Which operators carry a lower bound: two C–H σ bonds and one lone pair of methanediol with its C–H6 bond stretched to 1.70 Å

Methanediol (CH₄O₂, SMILES OCO, with its heavy atoms numbered from the left), with its C–H6 bond stretched from 1.10 to 1.70 Å. Bond lengths in Å: C–H5 1.10. We keep 6 electrons in 5 localized RHF/def2-SVP orbitals, and freeze the other 20. Filled in the mean field: 1 = σ(C–H5), 2 = p(O3), 3 = σ(C–H6). Empty: 4 = σ*(C–H6), 5 = σ*(C–H5).

Let a_p and b_p remove an up and a down electron from orbital p, and E_pq = a_p†a_q + b_p†b_q. Then H = Σ h_pq E_pq + ½ Σ (pq|rs) (E_pq E_rs − δ_qr E_ps) is defined by these rounded integrals, with h_pq = h_qp and (pq|rs) = (qp|rs) = (rs|pq). Any others are set to zero. That can drop small repulsion integrals, apart from their mean field, which we add to h. With that and the rounding, this H is only a model of the active space. Energies are in millihartree.
h11 = −2724, h22 = −2377, h33 = −2205, h44 = −1953, h55 = −1803, h12 = 13, h13 = −84, h14 = −24, h15 = −227, h23 = 90, h24 = −3, h25 = −1, h34 = −325, h35 = −28, h45 = −18
(11|11) = 724, (11|22) = 291, (11|33) = 350, (11|44) = 385, (11|55) = 644, (22|22) = 745, (22|33) = 258, (22|44) = 291, (22|55) = 289, (33|33) = 531, (33|44) = 512, (33|55) = 347, (44|44) = 534, (44|55) = 385, (55|55) = 628
(13|13) = 15, (14|14) = 21, (15|15) = 154, (23|23) = 3, (24|24) = 15, (34|34) = 159, (35|35) = 15, (45|45) = 20
(11|13) = −5, (11|14) = −7, (11|15) = 17, (11|23) = −15, (11|24) = −15, (11|34) = 114, (11|35) = 30, (11|45) = 6, (22|12) = −2, (22|13) = −3, (22|14) = −7, (22|15) = 40, (22|23) = −9, (22|24) = 67, (22|25) = 5, (22|34) = 58, (22|35) = −7, (22|45) = −15, (33|12) = −3, (33|13) = 25, (33|14) = 27, (33|15) = 68, (33|23) = 3, (33|24) = −28, (33|25) = −2, (33|34) = −2, (33|35) = −2, (33|45) = 7, (44|12) = −3, (44|13) = 20, (44|14) = 21, (44|15) = 89, (44|24) = −26, (44|34) = 23, (44|35) = −4, (55|13) = −6, (55|14) = −7, (55|15) = 4, (55|23) = −15, (55|24) = −14, (55|34) = 115, (55|35) = 23
(12|13) = −2, (12|14) = −3, (12|45) = −2, (13|14) = 17, (13|15) = 15, (13|34) = 8, (13|35) = 8, (13|45) = 12, (14|15) = 9, (14|24) = −2, (14|25) = −2, (14|34) = 2, (14|35) = 10, (14|45) = 16, (15|23) = −5, (15|24) = −6, (15|34) = 44, (15|35) = −11, (15|45) = −9, (23|34) = −18, (23|45) = 2, (24|34) = 5, (25|45) = −2, (34|35) = 5, (34|45) = −9, (35|45) = 15

E₀ is the lowest energy of this finite-basis H for 6 electrons with total spin 0. ⟨H⟩ is linear in the moments γ_pq = ⟨E_pq⟩ and Γ(pq|rs) = ⟨E_pq E_rs⟩ − δ_qr γ_ps, the spin-free one- and two-electron reduced density matrices (RDMs). As H is real, we can take the state to be real, with γ_pq = γ_qp and Γ(pq|rs) = Γ(rs|pq) = Γ(qp|sr). Minimizing ⟨H⟩ over all values of the moments that meet a chosen set of necessary conditions is a semidefinite program, and gives a lower bound (the variational 2-RDM method, or bootstrap).

Our operators are the excitations E_pq, the triplet excitations M_pq = √6 b_p†a_q, the singlet pairs S_pq = b_q a_p + b_p a_q, the triplet pairs T_pq = √6 a_q a_p, the hole pairs S† and T†, and c_p = √2 a_p and c†. The square roots only clear fractions. Averaging a state over all directions of its spin leaves γ and Γ unchanged, so we always do so, for trial states too. Then γ and Γ determine the averages of our operators' products. Normal ordering gives
⟨M_pq†M_rs⟩ = 3δ_pr γ_qs − Γ(qp|rs) − 2Γ(qs|rp)
⟨S_pq†S_rs⟩ = Γ(pr|qs) + Γ(ps|qr)
⟨T_pq†T_rs⟩ = Γ(pr|qs) − Γ(ps|qr)
For holes, add 2δ_pq w_rs + 2δ_rs w_pq − δ_ps w_rq − δ_rq w_ps to each Γ(pq|rs), where w = δ − γ.

The N-representability conditions that we impose are:
- Sum rules, two for the number of electrons and one for the total spin: Σ γ_pp = 6, Σ_r Γ(pq|rr) = 5γ_pq and Σ_r Γ(pr|rq) = −γ_pq.
- Box bounds: 0 ≤ γ_pp ≤ 2, 0 ≤ Γ(pp|qq) ≤ 4, and any other γ is within ±1 and Γ within ±2.
- ⟨A†A⟩ ≥ 0 for each single operator A above.
- The square O†O has ⟨O†O⟩ ≥ 0 for every real combination O of the operators in a chosen basis, so that their moment matrix ⟨A†B⟩ is positive semidefinite. It has a block for each type of operator, and the constant 1 counts as type E. Complete blocks give the P (S, T), Q (S†, T†) and G (E, M) conditions.

This H is small enough to diagonalize, so we do that first. To make a trial state, we take the main kets of the exact lowest state, and optimize and round their amplitudes. This trial state, which we don't normalize, gives an upper bound. In its kets, pq creates the singlet pair a_p†b_q† + a_q†b_p†, and pp creates a_p†b_p†.
ψ = 500|11 22 33⟩ − 103|11 22 44⟩ − 44|22 33 55⟩ − 12|15 22 34⟩ + 10|22 44 55⟩ + 9|11 23 44⟩ − 6|14 22 35⟩ + 5|11 22 34⟩ − 5|11 22 45⟩ − 5|13 22 55⟩ − 5|22 33 44⟩ − 4|11 33 44⟩ − 4|13 22 44⟩ − 3|11 22 55⟩ + 3|11 24 33⟩ − 3|22 33 45⟩ + 2|15 22 44⟩ + |15 24 33⟩
Its energy is U ≈ −9102.660, and its correlation energy, counted from its first ket, is 51. The orbitals hold 1.98, 2.00, 1.92, 0.09 and 0.02 electrons, each rounded separately. By the gap we mean U minus the lower bound, and by a gain or loss a rise or fall of the lower bound. We also use E₀ to judge our progress and decide when to stop.

We start with all 111 operators in the basis. The bound is then −9103.906, and the gap is 1.246. Adding the T1 and T2 conditions as well, ⟨O†O + OO†⟩ ≥ 0 for every cubic O, would leave 0.168. The question is which of our operators the bound needs, if we let the gap grow to a limit of about 9.0. Choices are made before rounding, and ties or very near ties are broken arbitrarily. Gains, losses and computed bounds follow from the rounded gaps, so a very small gain or loss shows as zero. Moments, matrix entries, weights and other diagnostics are each rounded from unrounded values, so they can disagree in the last digits, or show as zero when small. Numbers are computed in floating point unless they are called proved. Proved bounds are rounded outwards, and the windows between them come from the printed numbers, as do percentages. By the minimizer we mean the optimal moments, taken near their analytic centre if they aren't unique.

Leaving aside the smallest blocks:
block | operators | gap without it | gap with no other block
E | 26 | 37.3 | 38.2
M | 25 | 3.12 | 52.2
S | 15 | 2.314 | 1416
S† | 15 | 2.615 | 1158
T | 10 | 1.246 | 5585
T† | 10 | 1.294 | 5469

The dual solution is a certificate: it writes ⟨H⟩ as the bound plus nonnegative terms, such as weighted squares. A term's slack is its value in ψ, so the slacks add up to the gap and show where the bound, or ψ, falls short. In a tight certificate, an operator's square can therefore have a large weight only if the operator nearly annihilates ψ. A certificate's split into squares isn't unique, so squares that we quote in different places can come from different splits.

These are some of the certificate's main squares:
weight | operator | slack
438 | E15 + 0.13 E11 + 0.12 E55 − 0.35 + … | 0.12
216 | E55 + 0.99 E11 − 0.35 E13 − 1.61 + … | 0.30
187 | E34 − 0.26 E24 + 0.2 E43 + 0.14 E13 + … | 0.19
85 | M15 + 0.45 M55 + 0.44 M11 − 0.14 M35 + … | 0.17
33 | M34 + 0.26 M33 − 0.26 M55 − 0.23 M11 + … | 0.06
22 | S44 + 0.48 S55 + 0.38 S34 + 0.34 S15 + … | 0.03
The sum E11 + E55 counts the electrons in σ(C–H5) and σ*(C–H5) together, and that number fluctuates much less than its parts: its variance is 0.0011 in ψ, against 0.033 for E11 alone.
The sum E11 + E55 counts the electrons in σ(C–H5) and σ*(C–H5) together, and that number fluctuates much less than its parts: its variance is 0.0011 in ψ, against 0.033 for E55 alone.
To see why E34 and E43 go together, note that E34|11 22 44⟩ = E43|11 22 33⟩. These kets have amplitudes −103 and 500 in ψ, so they cancel in E34 + 0.21 E43. Its square averages to 0.0040 in ψ, against 0.085 for E34 alone.

We first remove the whole of blocks T, c and c†, which leaves a gap of 1.246. We then try removing each operator in turn, and drop E12, E22, E23, E52, M12, M21, M22, M25, M45, M52, M54, S12, S24, S25, S35, S14†, S25†, T12†, T13†, T23† and T45†, which add little. That leaves a gap of 1.291. From here we remove one operator at a time. Removing an operator is like adding an infinite ε to its diagonal entry in the moment matrix. As ε grows, the bound falls at the rate Z, the operator's diagonal entry in the certificate's Gram matrix. But Z shrinks as other operators take over, at first over the range r = −Z/(dZ/dε). So Zr is a rough guide to the loss. It is usually too low, and far too low if the others can't take over fully. One extra solve gives Z and r for every operator, from the interior-point solver's Hessian on the central path at a barrier weight of gap/200. The first time, we try every removal by solving again. After that we try the four with the least Zr, five at random, and those that lost least when last tried. We take the one that loses least, and the tables show it with a random sample of the others that we tried.

Next we remove these, with the gap after each: S14 → 1.297; M32 → 1.303; S22 → 1.311; M31 → 1.324; M33 → 1.337; M13 → 1.354.

With 64 operators left, the gap is 1.354. We try 13 removals, and show 6.
operator | Z | r | Zr | loss
E43 | 10 | 0.29 | 2.9 | 21.28
M14 | 1.6 | 0.011 | 0.018 | 0.026
S12† | 20 | 0.00083 | 0.017 | 0.058
S35† | 0.40 | 0.062 | 0.025 | 0.027
T24† | 43 | 0.00063 | 0.027 | 0.032
T25† | 18 | 0.0012 | 0.022 | 0.021
We remove T25†, which puts a triplet pair into p(O3) and σ*(C–H5). That makes the constant matter more: its loss rises from 0.285 to 0.428.
The new minimizer has γ45 = 0.0025 (0.0039 in ψ; coefficient −36 in ⟨H⟩, counting every term with this moment) and γ44 = 0.0874 (0.0853 in ψ). For A = T24†, B = T25† and C = T35†,
⟨A†A⟩ = 6 − 3γ22 − 3γ44 + Γ(22|44) − Γ(24|42) = 0.0000
⟨A†B⟩ = −3γ45 + Γ(22|45) − Γ(24|52) = 0.0009, ⟨B†B⟩ = 6 − 3γ22 − 3γ55 + Γ(22|55) − Γ(25|52) = 0.0027
⟨A†C⟩ = Γ(23|45) − Γ(25|43) = −0.0020, ⟨B†C⟩ = −3γ23 + Γ(23|55) − Γ(25|53) = 0.024, ⟨C†C⟩ = 6 − 3γ33 − 3γ55 + Γ(33|55) − Γ(35|53) = 0.25
So O = A − 0.8B + 0.1C has ⟨O†O⟩ = −0.0015, against 0.00052 in ψ.

Next we remove T24†, which leaves a gap of 1.388.

With 62 operators left, the gap is 1.388. We try 10 removals, and show 6.
operator | Z | r | Zr | loss
E21 | 76 | 0.0019 | 0.14 | 1.76
E54 | 7.0 | 0.086 | 0.60 | 1.365
M14 | 1.2 | 0.010 | 0.012 | 0.019
S13 | 0.038 | 0.60 | 0.023 | 0.028
S12† | 16 | 0.0011 | 0.018 | 0.059
S35† | 0.42 | 0.062 | 0.026 | 0.031
We remove M14, which moves an electron from σ*(C–H6) to σ(C–H5) and flips its spin.
The new minimizer has Γ(22|44) = 0.173 (0.169 in ψ) and Γ(12|44) = 0.0029 (0.0006 in ψ; coefficient −6 in ⟨H⟩). For A = M24, B = M14, C = M43 and D = M42,
⟨A†A⟩ = 3γ44 − 2Γ(22|44) − Γ(24|42) = 0.00294
⟨A†B⟩ = −2Γ(12|44) − Γ(14|42) = −0.0052, ⟨B†B⟩ = 3γ44 − 2Γ(11|44) − Γ(14|41) = 0.014
⟨A†C⟩ = −3Γ(24|34) = 0.110, ⟨B†C⟩ = −3Γ(14|34) = −0.031, ⟨C†C⟩ = 3γ33 − 2Γ(33|44) − Γ(34|43) = 5.73
⟨A†D⟩ = −3Γ(24|24) = 0.067, ⟨B†D⟩ = −3Γ(14|24) = −0.02, ⟨C†D⟩ = 3γ23 − 2Γ(23|44) − Γ(24|43) = 0.00, ⟨D†D⟩ = 3γ22 − 2Γ(22|44) − Γ(24|42) = 5.74
So O = A + 0.3B − 0.02C − 0.01D has ⟨O†O⟩ = −0.0013, against 0.00072 in ψ.

Next we remove these, with the gap after each: S13 → 1.425; M41 → 1.470; T14† → 1.516; S23 → 1.565; S45 → 1.597.

With 56 operators left, the gap is 1.597. We try 11 removals, and show 7.
operator | Z | r | Zr | loss
E34 | 203 | 0.016 | 3.2 | 21.44
E41 | 0.092 | 1.6 | 0.15 | 0.327
M24 | 22 | 0.0012 | 0.026 | 0.112
S15 | 9.2 | 0.0038 | 0.035 | 0.043
S34 | 7.1 | 0.0063 | 0.045 | 0.259
S44 | 8.3 | 0.013 | 0.11 | 0.978
S35† | 0.45 | 0.066 | 0.030 | 0.033
We remove S35†, which puts a singlet pair into σ(C–H6) and σ*(C–H5).
The new minimizer has Γ(22|34) = 0.033 (0.029 in ψ; coefficient 116 in ⟨H⟩) and γ44 = 0.0884 (0.0853 in ψ). For A = S24†, B = S23† and C = S35†,
⟨A†A⟩ = 2 − γ22 − γ44 + Γ(22|44) + Γ(24|42) = 0.0002
⟨A†B⟩ = −γ34 + Γ(22|34) + Γ(23|42) = 0.0004, ⟨B†B⟩ = 2 − γ22 − γ33 + Γ(22|33) + Γ(23|32) = 0.0015
⟨A†C⟩ = Γ(23|45) + Γ(25|43) = −0.0088, ⟨B†C⟩ = −γ25 + Γ(23|35) + Γ(25|33) = 0.006, ⟨C†C⟩ = 2 − γ33 − γ55 + Γ(33|55) + Γ(35|53) = 0.08
So O = A − 0.5B + 0.1C has ⟨O†O⟩ = −0.0014, against 0.00087 in ψ.

With 55 operators left, the gap is 1.630. We try 10 removals, and show 7.
operator | Z | r | Zr | loss
E41 | 0.10 | 1.6 | 0.16 | 0.345
E55 | 182 | 0.0034 | 0.62 | 22.99
M24 | 21 | 0.0012 | 0.025 | 0.129
S15 | 9.3 | 0.0039 | 0.036 | 0.048
S12† | 21 | 0.0011 | 0.023 | 0.094
S23† | 63 | 0.0014 | 0.088 | 0.062
T35† | 0.17 | 0.19 | 0.032 | 0.053
We remove S15, which takes a singlet pair from σ(C–H5) and σ*(C–H5).
The new minimizer has Γ(14|54) = −0.0023 (0.0000 in ψ; coefficient 32 in ⟨H⟩) and Γ(34|34) = −0.401 (−0.394 in ψ; coefficient 159 in ⟨H⟩). For A = S15, B = S34, C = S44 and D = S33,
⟨A†A⟩ = Γ(11|55) + Γ(15|51) = 0.0029
⟨A†B⟩ = Γ(13|54) + Γ(14|53) = −0.0026, ⟨B†B⟩ = Γ(33|44) + Γ(34|43) = 0.0042
⟨A†C⟩ = 2Γ(14|54) = −0.0045, ⟨B†C⟩ = 2Γ(34|44) = −0.0100, ⟨C†C⟩ = 2Γ(44|44) = 0.1747
⟨A†D⟩ = 2Γ(13|53) = −0.0004, ⟨B†D⟩ = 2Γ(33|34) = 0.042, ⟨C†D⟩ = 2Γ(34|34) = −0.801, ⟨D†D⟩ = 2Γ(33|33) = 3.82
So O = A + 0.6B + 0.6C + 0.13D has ⟨O†O⟩ = −0.0024, against 0.0046 in ψ.

Next we remove M42, which leaves a gap of 1.734.

With 53 operators left, the gap is 1.734. We try 11 removals, and show 6.
operator | Z | r | Zr | loss
M34 | 21 | 0.0048 | 0.10 | 0.960
M44 | 8.1 | 0.0060 | 0.049 | 0.187
S11† | 52 | 0.0058 | 0.30 | 1.63
S12† | 18 | 0.0015 | 0.027 | 0.074
S44† | 2.0 | 0.11 | 0.22 | 1.85
T35† | 0.19 | 0.19 | 0.036 | 0.050
We remove T35†, which puts a triplet pair into σ(C–H6) and σ*(C–H5).
The new minimizer has γ44 = 0.0885 (0.0853 in ψ). For A = T34†, B = T15† and C = T35†,
⟨A†A⟩ = 6 − 3γ33 − 3γ44 + Γ(33|44) − Γ(34|43) = 0.0002
⟨A†B⟩ = Γ(13|54) − Γ(14|53) = −0.0005, ⟨B†B⟩ = 6 − 3γ11 − 3γ55 + Γ(11|55) − Γ(15|51) = 0.0010
⟨A†C⟩ = −3γ45 + Γ(33|45) − Γ(34|53) = −0.0133, ⟨B†C⟩ = −3γ13 + Γ(13|55) − Γ(15|53) = −0.010, ⟨C†C⟩ = 6 − 3γ33 − 3γ55 + Γ(33|55) − Γ(35|53) = 0.25
So O = A + 0.6B + 0.1C has ⟨O†O⟩ = −0.0014, against 0.0020 in ψ.

With 52 operators left, the gap is 1.784. We try 13 removals, and show 8.
operator | Z | r | Zr | loss
M23 | 5.9 | 0.0023 | 0.014 | 2.21
S11 | 0.18 | 0.76 | 0.14 | 0.392
S12† | 18 | 0.0016 | 0.029 | 0.091
S15† | 23 | 0.0060 | 0.14 | 0.289
S22† | 201 | 0.0073 | 1.5 | 6.59
S23† | 105 | 0.0031 | 0.33 | 0.170
S24† | 40 | 0.0010 | 0.040 | 0.080
S45† | 0.11 | 1.2 | 0.13 | 0.208
We remove S24†, which puts a singlet pair into p(O3) and σ*(C–H6). That makes the constant matter more: its loss rises from 5.40 to 7.15.
The new minimizer has Γ(14|32) = 0.10 (0.00 in ψ; coefficient 0 in ⟨H⟩). For A = S13† and B = S24†,
⟨A†A⟩ = 2 − γ11 − γ33 + Γ(11|33) + Γ(13|31) = 0.01
⟨A†B⟩ = Γ(12|34) + Γ(14|32) = 0.10, ⟨B†B⟩ = 2 − γ22 − γ44 + Γ(22|44) + Γ(24|42) = 0.00
So O = A − B has ⟨O†O⟩ = −0.19, against 0.004 in ψ.

Next we remove these, with the gap after each: S12† → 1.949; M53 → 2.079.

With 49 operators left, the gap is 2.079. We try 14 removals, and show 8.
operator | Z | r | Zr | loss
E53 | 0.20 | 2.7 | 0.54 | 0.93
M24 | 11 | 0.0059 | 0.065 | 0.327
M35 | 2.9 | 0.038 | 0.11 | 0.384
M44 | 7.7 | 0.0072 | 0.055 | 0.162
S11 | 0.19 | 0.68 | 0.13 | 0.379
S13† | 8.2 | 0.0052 | 0.043 | 0.570
S23† | 74 | 0.0042 | 0.31 | 0.275
T15† | 20 | 0.0058 | 0.12 | 0.294
We remove M44, which flips the spin in σ*(C–H6). That makes the constant matter more: its loss rises from 9.26 to 25.60.
The new minimizer has Γ(44|55) = 0.022 (0.003 in ψ). For A = M55 and B = M44,
⟨A†A⟩ = 3γ55 − 3Γ(55|55) = 0.004
⟨A†B⟩ = −Γ(44|55) − 2Γ(45|54) = −0.016, ⟨B†B⟩ = 3γ44 − 3Γ(44|44) = 0.009
So O = A + 0.9B has ⟨O†O⟩ = −0.018, against 0.0038 in ψ.

With 48 operators left, the gap is 2.241. We try 12 removals, and show 8.
operator | Z | r | Zr | loss
E14 | 48 | 0.013 | 0.62 | 35.5
E41 | 0.12 | 1.9 | 0.23 | 0.433
M11 | 34 | 0.011 | 0.37 | 0.500
S34 | 4.3 | 0.013 | 0.056 | 0.249
S44 | 7.5 | 0.0084 | 0.063 | 0.91
S13† | 4.0 | 0.016 | 0.064 | 0.564
S15† | 14 | 0.0050 | 0.070 | 0.124
S23† | 51 | 0.0053 | 0.27 | 0.286
We remove S15†, which puts a singlet pair into σ(C–H5) and σ*(C–H5).
The new minimizer has Γ(13|54) = −0.006 (−0.001 in ψ; coefficient 24 in ⟨H⟩) and Γ(14|53) = −0.006 (0.000 in ψ; coefficient 20 in ⟨H⟩). For A = S15† and B = S34†,
⟨A†A⟩ = 2 − γ11 − γ55 + Γ(11|55) + Γ(15|51) = 0.004
⟨A†B⟩ = Γ(13|54) + Γ(14|53) = −0.012, ⟨B†B⟩ = 2 − γ33 − γ44 + Γ(33|44) + Γ(34|43) = 0.003
So O = A + B has ⟨O†O⟩ = −0.017, against 0.0046 in ψ.

Next we remove S45†, which leaves a gap of 2.532.

With 46 operators left, the gap is 2.532. We try 11 removals, and show 8.
operator | Z | r | Zr | loss
E13 | 42 | 0.044 | 1.8 | 8.18
E34 | 226 | 0.092 | 21 | 30.0
M23 | 5.2 | 0.0069 | 0.036 | 3.19
S11 | 0.19 | 0.53 | 0.10 | 0.345
S34 | 3.9 | 0.012 | 0.047 | 0.356
S23† | 50 | 0.0058 | 0.29 | 0.250
S55† | 0.42 | 0.57 | 0.24 | 0.64
T34† | 50 | 0.0048 | 0.24 | 0.73
We remove S23†, which puts a singlet pair into p(O3) and σ(C–H6).
The new minimizer has Γ(13|32) = 0.05 (0.00 in ψ; coefficient 0 in ⟨H⟩). For A = S23† and B = S13†,
⟨A†A⟩ = 2 − γ22 − γ33 + Γ(22|33) + Γ(23|32) = 0
⟨A†B⟩ = −γ12 + Γ(12|33) + Γ(13|32) = 0.037, ⟨B†B⟩ = 2 − γ11 − γ33 + Γ(11|33) + Γ(13|31) = 0.02
So O = A − 0.8B has ⟨O†O⟩ = −0.046, against 0.0046 in ψ.

Next we remove these, with the gap after each: S13† → 3.10; M35 → 3.32; S34 → 3.63.

With 42 operators left, the gap is 3.63. We try 12 removals, and show 9.
operator | Z | r | Zr | loss
E15 | 419 | 0.092 | 39 | 91.4
E32 | 4.0 | 0.26 | 1.0 | 69.2
E43 | 12 | 1.2 | 14 | 29.2
E44 | 113 | 0.021 | 2.4 | 683
M23 | 3.6 | 0.015 | 0.054 | 5.11
M55 | 25 | 0.0094 | 0.24 | 0.40
S11 | 0.31 | 0.37 | 0.11 | 0.27
S34† | 9.3 | 0.0082 | 0.076 | 0.62
T34† | 42 | 0.0033 | 0.14 | 0.46
We remove S11, which takes a singlet pair from σ(C–H5).
The new minimizer has Γ(35|35) = −0.044 (−0.012 in ψ; coefficient 15 in ⟨H⟩), Γ(14|14) = −0.056 (−0.02 in ψ; coefficient 21 in ⟨H⟩), Γ(34|34) = −0.411 (−0.394 in ψ; coefficient 159 in ⟨H⟩), Γ(11|11) = 1.98, Γ(13|13) = 0.02, Γ(15|15) = −0.187, Γ(33|33) = 1.91, Γ(44|44) = 0.092, Γ(45|45) = 0.0018 and Γ(55|55) = 0.018. For O = S55 + 0.9 S44 + 0.2 S33 + 0.1 S11,
⟨O†O⟩ = 2Γ(55|55) + 1.62Γ(44|44) + 0.08Γ(33|33) + 0.02Γ(11|11) + 3.6Γ(45|45) + 0.8Γ(35|35) + 0.4Γ(15|15) + 0.72Γ(34|34) + 0.36Γ(14|14) + 0.08Γ(13|13) = 0.377 (diagonal) − 0.418 (cross terms) = −0.041, against 0.0050 in ψ.

Next we remove these, with the gap after each: S33 → 4.18; S44 → 4.18; S55 → 4.18.

With 38 operators left, the gap is 4.18. We try 9 removals, and show 6.
operator | Z | r | Zr | loss
E32 | 3.9 | 0.23 | 0.90 | 68.8
M11 | 39 | 0.0079 | 0.31 | 0.34
M23 | 6.3 | 0.014 | 0.088 | 5.24
S34† | 8.6 | 0.0093 | 0.080 | 0.75
T15† | 11 | 0.0036 | 0.040 | 0.09
T34† | 30 | 0.0020 | 0.060 | 0.09
We remove T15†, which puts a triplet pair into σ(C–H5) and σ*(C–H5).
The new minimizer has γ44 = 0.093 (0.085 in ψ) and Γ(13|54) = −0.009 (−0.001 in ψ; coefficient 24 in ⟨H⟩). For A = T34† and B = T15†,
⟨A†A⟩ = 6 − 3γ33 − 3γ44 + Γ(33|44) − Γ(34|43) = 0
⟨A†B⟩ = Γ(13|54) − Γ(14|53) = −0.010, ⟨B†B⟩ = 6 − 3γ11 − 3γ55 + Γ(11|55) − Γ(15|51) = 0.002
So O = A + 0.9B has ⟨O†O⟩ = −0.016, against 0.0032 in ψ.

Next we remove these, with the gap after each: T34† → 4.27; M11 → 4.63; M55 → 4.70; E42 → 5.21.

With 33 operators left, the gap is 5.21. We try 11 removals, and show 7.
operator | Z | r | Zr | loss
E21 | 47 | 0.015 | 0.71 | 85.5
E25 | 37 | 0.0058 | 0.21 | 75.8
E33 | 108 | 0.038 | 4.1 | 624
M23 | 6.5 | 0.025 | 0.16 | 11.47
M34 | 18 | 0.014 | 0.25 | 12.13
S34† | 13 | 0.0060 | 0.078 | 0.79
S55† | 0.62 | 0.73 | 0.45 | 1.38
We remove S34†, which puts a singlet pair into σ(C–H6) and σ*(C–H6).
The new minimizer has Γ(13|14) = −0.019 (0.000 in ψ; coefficient 34 in ⟨H⟩). For A = S11†, B = S34† and C = S55†,
⟨A†A⟩ = 4 − 4γ11 + 2Γ(11|11) = 0.043
⟨A†B⟩ = 2Γ(13|14) = −0.037, ⟨B†B⟩ = 2 − γ33 − γ44 + Γ(33|44) + Γ(34|43) = 0.004
⟨A†C⟩ = 2Γ(15|15) = −0.39, ⟨B†C⟩ = 2Γ(35|45) = −0.03, ⟨C†C⟩ = 4 − 4γ55 + 2Γ(55|55) = 3.96
So O = A + B + 0.1C has ⟨O†O⟩ = −0.071, against 0.0052 in ψ.

With 32 operators left, the gap is 6.00. We try 13 removals, and show 7.
operator | Z | r | Zr | loss
E25 | 29 | 0.0080 | 0.23 | 76.4
E35 | 76 | 0.026 | 2.0 | 93.5
E53 | 0.39 | 2.6 | 1.0 | 2.03
E54 | 13 | 0.25 | 3.3 | 51.9
M24 | 45 | 0.035 | 1.6 | 2.42
S44† | 2.4 | 0.25 | 0.60 | 31.8
S55† | 0.62 | 0.71 | 0.44 | 1.19
We remove S55†, which puts a singlet pair into σ*(C–H5).
The new minimizer has Γ(14|14) = −0.12 (−0.02 in ψ; coefficient 21 in ⟨H⟩) and Γ(35|35) = −0.14 (−0.01 in ψ; coefficient 15 in ⟨H⟩). For A = S11†, B = S33†, C = S44† and D = S55†,
⟨A†A⟩ = 4 − 4γ11 + 2Γ(11|11) = 0.041
⟨A†B⟩ = 2Γ(13|13) = 0.042, ⟨B†B⟩ = 4 − 4γ33 + 2Γ(33|33) = 0.186
⟨A†C⟩ = 2Γ(14|14) = −0.23, ⟨B†C⟩ = 2Γ(34|34) = −0.83, ⟨C†C⟩ = 4 − 4γ44 + 2Γ(44|44) = 3.80
⟨A†D⟩ = 2Γ(15|15) = −0.41, ⟨B†D⟩ = 2Γ(35|35) = −0.28, ⟨C†D⟩ = 2Γ(45|45) = −0.03, ⟨D†D⟩ = 4 − 4γ55 + 2Γ(55|55) = 3.95
So O = A + B + 0.3C + 0.2D has ⟨O†O⟩ = −0.10, against 0.074 in ψ.

Next we remove S11†, which leaves a gap of 8.54.

Every removal that we try now would take the gap past our limit, so we stop. A check of all the removals shows that the cheapest, of M43, would raise it to 10.64. We end with these 30 operators, for which the bound is −9111.20 and the gap is 8.54:
Block E: all but E12, E22, E23, E42 and E52
Block M: M15, M23, M24, M34, M43, M51
Block S†: S22†, S33†, S44†

Losses don't add. Two operators that can stand in for each other lose more together than the sum, and two that need each other lose less. We try a random 40 of the 334 pairs that share an orbital or a block. These are the three that lose most relative to the sum, the two that lose least, and two more at random:
A | B | without A | without B | without both
E14 | E54 | 115.0 | 69.5 | 245.4
E24 | E55 | 521 | 450 | 786
E31 | M34 | 81.4 | 13.41 | 86.2
E43 | M24 | 32.2 | 2.57 | 57.1
E45 | E54 | 63.8 | 69.5 | 465
E51 | M15 | 16.28 | 15.92 | 321
E51 | M51 | 16.28 | 11.52 | 316

The sum-of-squares certificate for the conditions that we chose, rounded to rational numbers and verified in exact arithmetic, proves E₀ ≥ −9111.20. These are some of its main squares:
weight | operator | slack
393 | E15 + 0.15 E34 + 0.11 E51 + 0.11 E44 + … | 0.7
283 | E11 + 0.97 E55 − 0.31 E24 − 2.26 + … | 0.3
214 | E34 + 0.22 E43 − 0.09 E33 + 0.17 + … | 0.6
131 | E24 − 0.65 E33 − 0.6 E44 + 1.28 + … | 0.3
106 | M15 + 0.17 M34 − 0.14 M24 − 0.1 M51 + … | 0.3
28 | M34 − 0.22 M43 + 0.12 M23 + … | 0.1
Note that E15|22 33 55⟩ = E51|11 22 33⟩. These kets have amplitudes −44 and 500 in ψ, so they cancel in E15 + 0.088 E51. Its square averages to 0.0029 in ψ, against 0.018 for E15 alone.

With the trial state, we have proved −9111.20 ≤ E₀ ≤ −9102.66, a window of 8.54, or 17% of ψ's correlation energy. Our earlier diagonalization gave E₀ ≈ −9102.83, so the lower bound is off by 8.37 and the upper by 0.17.